Lehmann's bounds on two ¹A′ levels of He₂H³⁺ (isosceles triangle with apex angle 120°, R = 1.25 bohr)

Two electrons move in the continuum around fixed nuclei: He(1) and H are each a distance R from He(2), at an angle of 120°, where R = 1.25. In atomic units Ĥ = h₁ + h₂ + 1/r₁₂, with h = −∇²/2 − 2/r_He(1) − 2/r_He(2) − 1/r_H. Energies omit the nuclear repulsion, 2/1.25 + 4/1.25 + 2/2.165 ≈ 5.724. The point group is Cs, with He(1) at (0.90, 0, 0), He(2) at (−0.31, −0.30, 0) and H at (−1.18, 0.60, 0). In the sector ¹A′ (totally symmetric), the levels are E₀ ≤ E₁ ≤ …, with each multiplet counted once. Enclose the lowest few together.

Energy bounds are rounded outwards (lower ones and ρ down, upper ones up), and certified gaps are rounded up. The height above E₀ and its percentage come from the printed bounds.

The states of h below −0.94 are counted by the eigenvalues above 1 of its Birman–Schwinger kernel. Expanding that in 1518 Sturmians, with a bound on the rest, shows that eigenvalue number 15 is at most 0.957, so there are only 14: 10×a′ + 4×a″. Gaussian orbitals |i⟩ approximate those, and 8×a′ + 3×a″ more allow for correlation. Bounds on their residuals prove h ≥ Σ eᵢ|i⟩⟨i| − 0.94(1 − P), where P projects on all 25. These are the main ones used below, with their radius about the centre of charge, their mean inverse distance from each kind of centre (which shows where they sit) and their e:

orbital | √⟨r²⟩ | ⟨1/r_He(1)⟩ | ⟨1/r_He(2)⟩ | ⟨1/r_H⟩ | e
1a′ | 0.885 | 1.30 | 1.71 | 0.70 | −4.632
2a′ | 1.18 | 1.62 | 1.24 | 0.70 | −3.430
3a′ | 1.54 | 0.62 | 0.90 | 1.06 | −2.411
4a′ | 2.0 | 0.61 | 0.76 | 0.63 | −1.898
5a′ | 2.2 | 0.68 | 0.53 | 0.58 | −1.588
6a′ | 2.2 | 0.59 | 0.59 | 0.54 | −1.444

Without repulsion a configuration has its bare energy, the sum of its e. A state with an electron outside P is only known to lie above −4.632 − 0.94 = −5.572, a ceiling on every bound from these orbitals. Bazley's projection restores part of the repulsion: by Cauchy–Schwarz, 1/r₁₂ is at least the operator that is (Q r₁₂ Q)⁻¹ on a set Q of configurations and 0 elsewhere, so that replacement lowers every level.

Alone in Q, a configuration is lifted by 1/⟨r₁₂⟩, which is less than its true ⟨1/r₁₂⟩, while the others stay at their bare energies. The lowest few are:

sector | configuration | bare | ⟨r₁₂⟩ | bare + 1/⟨r₁₂⟩ | ⟨1/r₁₂⟩
¹A′ | (1a′)² | −4.632 − 4.632 = −9.264 | 1.115 | −8.37 | 1.19
¹A′ | 1a′ 2a′ | −4.632 − 3.430 = −8.062 | 1.038 | −7.10 | 1.31
¹A′ | 1a′ 3a′ | −4.632 − 2.411 = −7.043 | 1.600 | −6.42 | 0.841
¹A′ | (2a′)² | −3.430 − 3.430 = −6.860 | 1.431 | −6.16 | 1.02
¹A′ | 1a′ 4a′ | −4.632 − 1.898 = −6.530 | 1.953 | −6.02 | 0.718
¹A′ | 1a′ 5a′ | −4.632 − 1.588 = −6.220 | 2.223 | −5.77 | 0.576
¹A′ | 1a′ 6a′ | −4.632 − 1.444 = −6.076 | 2.179 | −5.62 | 0.592

That projection supplies a ρ ≤ Eₙ. Take the lowest n Ritz functions ψ of K correlated Gaussians, with upper bounds λ and residuals r = (Ĥ − λ)ψ. If their matrix of (Ĥ − x)(Ĥ − ρ) has k negative eigenvalues, then at least k levels lie between x and ρ, so Eₙ₋ₖ > x. That is Lehmann's bound. Even with half its kinetic energy, h is certified to stay above −6.8. So with T the electrons' kinetic energy and any s > 0, Ĥ + c ≥ (T + s)/2 for c = 13.6 + s/2. Dividing the product by Ĥ + c gives a weighted bound, in which (ρ + c)μ takes the place of ‖r‖² when x is near λ, for a certified μ ≥ 2⟨r|(T + s)⁻¹|r⟩. For comparison, "one by one" estimates the gap from applying that to single functions from the top down, each taking as its ρ the better of the result for the level above and Bazley's bound on it.

¹A′ has 18·19/2 (a′⊗a′) + 7·8/2 (a″⊗a″) = 199 configurations. With Q made from the lowest orbitals:

orbitals | size of Q | E₀ ≥ | E₁ ≥ | E₂ ≥
1 | 1 | −8.367 | −8.062 | −7.043
2 | 3 | −8.336 | −7.094 | −7.043
3 | 6 | −8.324 | −7.092 | −6.530
4 | 7 | −8.321 | −7.092 | −6.530
6 | 16 | −8.300 | −7.077 | −6.388
9 | 31 | −8.297 | −7.054 | −6.383
14 | 65 | −8.288 | −7.052 | −6.363
19 | 120 | −8.276 | −7.012 | −6.351
25 | 199 | −8.234 | −6.968 | −6.311

Take n = 2, ρ = −6.311, s = 2 and c = 14.6. In brackets is each Ritz value's gap to its weighted lower bound, with both rounded outwards:

K | λ₀ | λ₁ | seconds
8 | −8.107 (1.035) | −6.783 (1.959) | 0.1
16 | −8.157 (0.242) | −6.856 (0.955) | 0.3
32 | −8.175 (0.066) | −6.883 (0.280) | 0.6
64 | −8.180 (0.012) | −6.891 (0.049) | 2.4
128 | −8.1816 (0.0014) | −6.8926 (0.0067) | 8.4
256 | −8.18171 (0.00019) | −6.89278 (0.00092) | 25

At K = 256, the certified gaps compare with the estimates from the matrix's diagonal alone:

level | ‖r‖²/(ρ − λ) | unweighted gap | μ(ρ + c)/(ρ − λ) | weighted gap | one by one
E₀ | 0.237/1.87071 ≈ 0.13 | 0.13 | 4.10×10⁻⁵·8.289/1.87071 ≈ 0.00018 | 0.00019 | 0.00025
E₁ | 0.229/0.58178 ≈ 0.39 | 0.40 | 6.38×10⁻⁵·8.289/0.58178 ≈ 0.00091 | 0.00092 | 0.00091

level | leading configurations (uncertified) | best enclosure | height above E₀
E₀ | (1a′)² 96% | [−8.18190, −8.18171] | —
E₁ | 1a′ 2a′ 92% | [−6.89370, −6.89278] | [1.28801, 1.28912] (±0.043%)